Bounds on Li₄¹⁰⁺ (line with spacings R, 2R/3 and R, R = 0.8 bohr) carried over from other molecules

Two electrons move in the continuum around fixed nuclei: Li(1), Li(2), Li(3) and Li(4) lie on a line in that order, with spacings R, 2R/3 and R, where R = 0.8. In atomic units Ĥ = h₁ + h₂ + 1/r₁₂, with h = −∇²/2 − 3/r_Li(1) − 3/r_Li(2) − 3/r_Li(3) − 3/r_Li(4). Energies omit the nuclear repulsion, 9/0.5333 + 2·9/0.8 + 2·9/1.3333 + 9/2.1333 ≈ 57.1. The point group is D∞h, of whose rotations about the z axis only multiples of 45° are used to sort the states. How well do certified results for other charges and sizes bound the energy E of its lowest singlet and triplet, with no new integral?

Bounds are rounded outwards (lower ones down, upper ones up), with L/κ and its weighted sum rounded down and the cost of missing charge up. Percentages come from the printed numbers.

Let another molecule have the certified lower bound L, and fit on some of these centres when enlarged κ times. Scaling gives κT − ΣZ/r + 1/r₁₂ ≥ L/κ with its charges Z, where T is the kinetic energy. Averaging over equivalent placings shares those charges out. From a library of solved molecules of comparable charge and size, a linear program picks some, with weights w that use no more repulsion than Ĥ has (Σw ≤ 1), and leave a share t = 1 − Σwκ ≥ 0 of T. If charges totalling z are missing once w is rounded down, they and tT are bounded like a hydrogenic atom, which costs z²/t for singlets and 5z²/(8t) for triplets. Then E is at least Σ wL/κ less that cost. Each row names a molecule, its charges and the centres that it is put on, and κ is the first two centres' distance here over that in the molecule (rounded up if irrational).

singlets of diatomics | L | κ | Z at Li(1) | Z at Li(2) | L/κ | w
O₂¹⁴⁺ (8, 8) on Li(1), Li(3) | −79.077 | 1.333333/1 ≈ 4/3 | 4 | 4 | −59.308 | 0.75
weighted sum |  | 1 | 3 | 3 | −44.4810 | 0.75

No charge is missing, so E ≥ −44.4810.

singlets of up to three centres | L | κ | Z at Li(1) | Z at Li(2) | L/κ | w
Li₂He⁶⁺ (3, 2, 3) on Li(2), Li(3), Li(4) | −14.731 | 0.533333/1 ≈ 8/15 | 1.5 | 2.5 | −27.621 | 0.6
F₂¹⁶⁺ (9, 9) on Li(1), Li(3) | −110.990 | 1.333333/0.6 ≈ 20/9 | 4.5 | 4.5 | −49.946 | 0.019
F₂¹⁶⁺ (9, 9) on Li(1), Li(3) | −102.462 | 1.333333/0.8 ≈ 5/3 | 4.5 | 4.5 | −61.478 | 0.314
F₂¹⁶⁺ (9, 9) on Li(1), Li(4) | −94.620 | 2.133333/1.25 ≈ 128/75 | 9 | 0 | −55.442 | 0.066
weighted sum |  | 112297/112500 | 2.9925 | 2.9985 | −40.4849 | 0.999

With z = 2·0.0075 + 2·0.0015 and t = 203/112500, E ≥ −40.4849 − 0.1796 = −40.6645.

singlets of up to four centres | L | κ | Z at Li(1) | Z at Li(2) | L/κ | w
Li₂He₂⁸⁺ (3, 2, 2, 3) on Li(1), Li(2), Li(3), Li(4) | −19.057 | 0.8/1 = 0.8 | 3 | 2 | −23.822 | 0.38
Li₂He₂⁸⁺ (3, 2, 3, 2) on Li(1), Li(2), Li(3), Li(4) | −21.436 | 0.8/1 = 0.8 | 2.5 | 2.5 | −26.795 | 0.158
Be₄¹⁴⁺ (4, 4, 4, 4) on Li(1), Li(2), Li(3), Li(4) | −47.497 | 0.8/0.8 = 1 | 4 | 4 | −47.497 | 0.365
Be₂⁶⁺ (4, 4) on Li(2), Li(3) | −43.014 | 0.533333/0.25 ≈ 32/15 | 0 | 4 | −20.163 | 0.095
weighted sum |  | 14971/15000 | 2.995 | 2.995 | −32.5379 | 0.998

With z = 2·0.005 + 2·0.005 and t = 29/15000, E ≥ −32.5379 − 0.2069 = −32.7448. From above, the library's best singlet trial function for this shape, that of He₄⁶⁺ (2, 2, 2, 2) on Li(1), Li(2), Li(3), Li(4), with κ = 0.64, has T ≤ 4.756, 1/r₁₂ ≤ 1.161 and Σ1/r ≥ 1.340 at Li(1)/Li(4) and 3.460 at Li(2)/Li(3), so E ≤ 4.756/0.64² + (1.161 − 6·1.340 − 6·3.460)/0.64 ≤ −31.574.

triplets of diatomics | L | κ | Z at Li(1) | Z at Li(2) | L/κ | w
Ne₂¹⁸⁺ (10, 10) on Li(1), Li(4) | −115.216 | 2.133333/1.25 ≈ 128/75 | 10 | 0 | −67.510 | 0.017
BeLi⁵⁺ (4, 3) on Li(2), Li(4) | −14.909 | 1.333333/2.5 ≈ 8/15 | 1.5 | 2 | −27.955 | 0.342
C₂¹⁰⁺ (6, 6) on Li(1), Li(3) | −44.837 | 1.333333/1.25 ≈ 16/15 | 3 | 3 | −42.035 | 0.246
O₂¹⁴⁺ (8, 8) on Li(1), Li(3) | −79.057 | 1.333333/1 ≈ 4/3 | 4 | 4 | −59.293 | 0.393
weighted sum |  | 18709/18750 | 2.993 | 2.994 | −44.3511 | 0.998

With z = 2·0.007 + 2·0.006 and t = 41/18750, E ≥ −44.3511 − 0.1933 = −44.5444.

triplets of up to three centres | L | κ | Z at Li(1) | Z at Li(2) | L/κ | w
Li₃⁷⁺ (3, 3, 3) on Li(2), Li(3), Li(4) | −19.172 | 0.533333/0.8 ≈ 2/3 | 1.5 | 3 | −28.758 | 0.671
NeF¹⁷⁺ (10, 9) on Li(2), Li(4) | −113.108 | 1.333333/0.8 ≈ 5/3 | 4.5 | 5 | −67.865 | 0.041
F₂¹⁶⁺ (9, 9) on Li(1), Li(3) | −102.357 | 1.333333/0.8 ≈ 5/3 | 4.5 | 4.5 | −61.415 | 0.173
F₂¹⁶⁺ (9, 9) on Li(1), Li(4) | −94.619 | 2.133333/1.25 ≈ 128/75 | 9 | 0 | −55.441 | 0.114
weighted sum |  | 0.99856 | 2.9955 | 2.9965 | −39.0242 | 0.999

With z = 2·0.0045 + 2·0.0035 and t = 0.00144, E ≥ −39.0242 − 0.1112 = −39.1354.

triplets of up to four centres | L | κ | Z at Li(1) | Z at Li(2) | L/κ | w
Li₃He⁹⁺ (3, 3, 2, 3) on Li(1), Li(2), Li(3), Li(4) | −21.789 | 0.8/1 = 0.8 | 3 | 2.5 | −27.237 | 0.757
Be₄¹⁴⁺ (4, 4, 4, 4) on Li(1), Li(2), Li(3), Li(4) | −43.687 | 0.8/0.8 = 1 | 4 | 4 | −43.687 | 0.181
Be₂⁶⁺ (4, 4) on Li(2), Li(3) | −30.509 | 0.533333/0.25 ≈ 32/15 | 0 | 4 | −14.302 | 0.06
weighted sum |  | 0.9146 | 2.995 | 2.8565 | −29.3839 | 0.998

With z = 2·0.005 + 2·0.1435 and t = 0.0854, E ≥ −29.3839 − 0.6456 = −30.0295. From above, the library's best triplet trial function for this shape, that of He₄⁶⁺ (2, 2, 2, 2) on Li(1), Li(2), Li(3), Li(4), with κ = 0.64, has T ≤ 5.103, 1/r₁₂ ≤ 0.667 and Σ1/r ≥ 1.675 at Li(1)/Li(4) and 2.835 at Li(2)/Li(3), so E ≤ 5.103/0.64² + (0.667 − 6·1.675 − 6·2.835)/0.64 ≤ −28.780.

Solving this system directly shows the losses. In brackets is each bound's distance from the direct upper bound, relative to the ionization energy (the ion's ground energy, from a separate trial function, less this level's upper bound: −16.813 + 31.614 = 14.801 for ¹Σg⁺, −16.813 + 28.807 = 11.994 for ³Σu⁺):

spin | direct enclosure | direct, without electron repulsion | carried lower bounds | carried upper bound
singlet | [−31.6144047, −31.6143770] | −33.632 (14%) | −44.4810 (87%), −40.6645 (61%), −32.7448 (7.6%) | −31.574 (0.27%)
triplet | [−28.8074102, −28.8073444] | −29.898 (9.1%) | −44.5444 (131%), −39.1354 (86%), −30.0295 (10%) | −28.780 (0.23%)

The carried bounds alone put the triplet at least 1.5445 above the singlet.